Relaxation rate of a kinetically constrained three-state chain

In equilibrium the sites of an infinite chain independently hold 0, 1 or 2, with probabilities 1/2, 1/4 and 1/4. Site i is redrawn at rate 1 in the surroundings 1·1, 2·1 and at rate 2 in the surroundings 0·0, 0·1, 2·0 (the dot is site i), and is frozen otherwise. Bound the generator's gap Δ.

All bounds are rounded outwards (lower ones down, upper ones up). The percentage width comes from the printed bounds, as does the percentage after “at least”, which is rounded down.

Minus the generator is H = Σhᵢ, where hᵢ = g(1 − average over site i), and the rate g depends on the context, which is written with a dot for that site. A site with 1 on its right is always mobile, so that string can spread to free any site, and only constants are invariant.

On 2 free sites (in parentheses) between fixed ones, the slowest blocks of H are
1(00,01,02,11,20,21,22)0: [[4,−2,−2,0,0,0,0], [−4,8,−2,−1,0,−1,0], [−4,−2,6,0,0,0,0], [0,−2,0,3,0,−1,0], [0,0,0,0,4,−2,−2], [0,−2,0,−1,−4,9,−2], [0,0,0,0,−4,−2,6]]/4, characteristic polynomial x(x − 2)²(2x² − 6x + 1)(8x² − 24x + 13), eigenvalues 0, (3 − √7)/2, (6 − √10)/4, 2 (×2), (6 + √10)/4, …
1(00,01,02,10,11,12,20,21,22)1: [[4,−2,−2,0,0,0,0,0,0], [−4,8,−2,0,−1,0,0,−1,0], [−4,−2,6,0,0,0,0,0,0], [0,0,0,2,−1,−1,0,0,0], [0,−2,0,−2,6,−1,0,−1,0], [0,0,0,−2,−1,3,0,0,0], [0,0,0,0,0,0,2,−1,−1], [0,−2,0,0,−1,0,−2,6,−1], [0,0,0,0,0,0,−2,−1,3]]/4, characteristic polynomial x(x − 1)²(x − 2)(4x² − 8x + 1)(8x³ − 32x² + 31x − 4), eigenvalues 0, (2 − √3)/2, 0.152, 1 (×2), 1.28, …

Upper bounds. A test function Σₓe^(ikx)uₓ gives Δ ≤ f/S, its Dirichlet form over its variance, per site. Below, [w] is 1 where the string w occurs and 0 elsewhere. For u = [12] at k = π, f sums probability × rate × |change|² over one direction of each move that contributes: 1(2→0)1 1/64 × 1/2 × 1; 1(2→1)1 1/64 × 1/4 × 1. S is the Fourier sum of the covariances at all distances. The best few distinct bounds from each length of string, with k the best multiple of π/2 or π/3 for each u:
u | mean | covariance at distance 0, 1, … | k | S | f | Δ ≤
[0] | 1/2 | 1/4 | 0 | 1/4 | 9/32 | 9/8
[12] | 1/16 | 15/256, −1/256 | π | 17/256 | 3/256 | 3/17
[22] | 1/16 | 15/256, 3/256 | 0 | 21/256 | 15/256 | 5/7
[012] | 1/32 | 31/1024, −1/1024, −1/1024 | π | 31/1024 | 7/256 | 28/31
[120] | 1/32 | 31/1024, −1/1024, −1/1024 | π/2 | 33/1024 | 5/256 | 20/33
Optimizing u on 1, 2, 3, 4, 5 sites (2, 6, 18, 54, 162 parameters, 0.08 s) gives Δ ≤ 9/8, 0.155, 0.101, 0.0876, 0.0861 at k = 0, π, π, π, π.

Lower bounds. Let εₘ be the least nonzero level of m consecutive terms with the worst fixed boundary. Terms more than 1 apart commute, so their products are ≥ 0, and ‖h‖ ≤ 2. Squaring the block and adding its translates, as Knabe did, then gives Δ ≥ (mεₘ − 2)/(m − 1), which no length below makes positive. More flexibly, a semidefinite program makes Σᵢⱼhᵢhⱼ/(m − |i − j|) − γΣhᵢ/m + Y⊗1 − 1⊗Y ≥ 0 on the block, where Y acts on the excited states of m − 1 terms, within each class of strings that they connect. Over all translates Y cancels and only distant products are missing, so H² ≥ γH and Δ ≥ γ.
m | largest matrix | εₘ ≥ | that boundary | unknowns in Y | γ | seconds
2 | 9 | 0.1339 | 1…1 | 15 | fails (≈ −0.66) | 0.02
3 | 27 | 0.0333 | 1…0 | 200 | fails (≈ −0.0037) | 0.07
4 | 81 | 0.0292 | 1…0 | 2090 | 0.0771 | 4
5 | 243 | 0.0292 | 1…2 | – | not run | 0.5

What mattered at m = 4. Each version of that inequality is limited by a worst block state (uncertified), whose products at distance 0, 1, … add up to about the best γ, in units of its energy. With Y = 0 it has 43, 50, 7, ≈0% of its energy on successive terms, whereas Y forces equal shares.
version | % of its energy in the leading contexts | products by distance | γ
Y = 0 | 1·1: 81, 0·1: 9, 0·0: 5, 2·0: 3, the rest: 2 | 1.164, −1.497, ≈0, ≈0 | none
no products beyond distance 1 | 1·1: 59, 2·0: 18, 2·1: 11, 0·0: 7, the rest: 5 | 1.297, −1.381 | none
full | 1·1: 58, 2·0: 19, 2·1: 13, 0·0: 7, the rest: 3 | 1.2958, −1.2817, 0.0581, 0.0049 | 0.0771

So 0.0771 ≤ Δ ≤ 0.0861, a width of 10% of the upper bound. The level ε₅ ≤ 0.0293, with 32, 54, 13, 1, ≈0% of its energy on successive terms, lies at least 61% below Δ: the ends put it inside the bulk gap.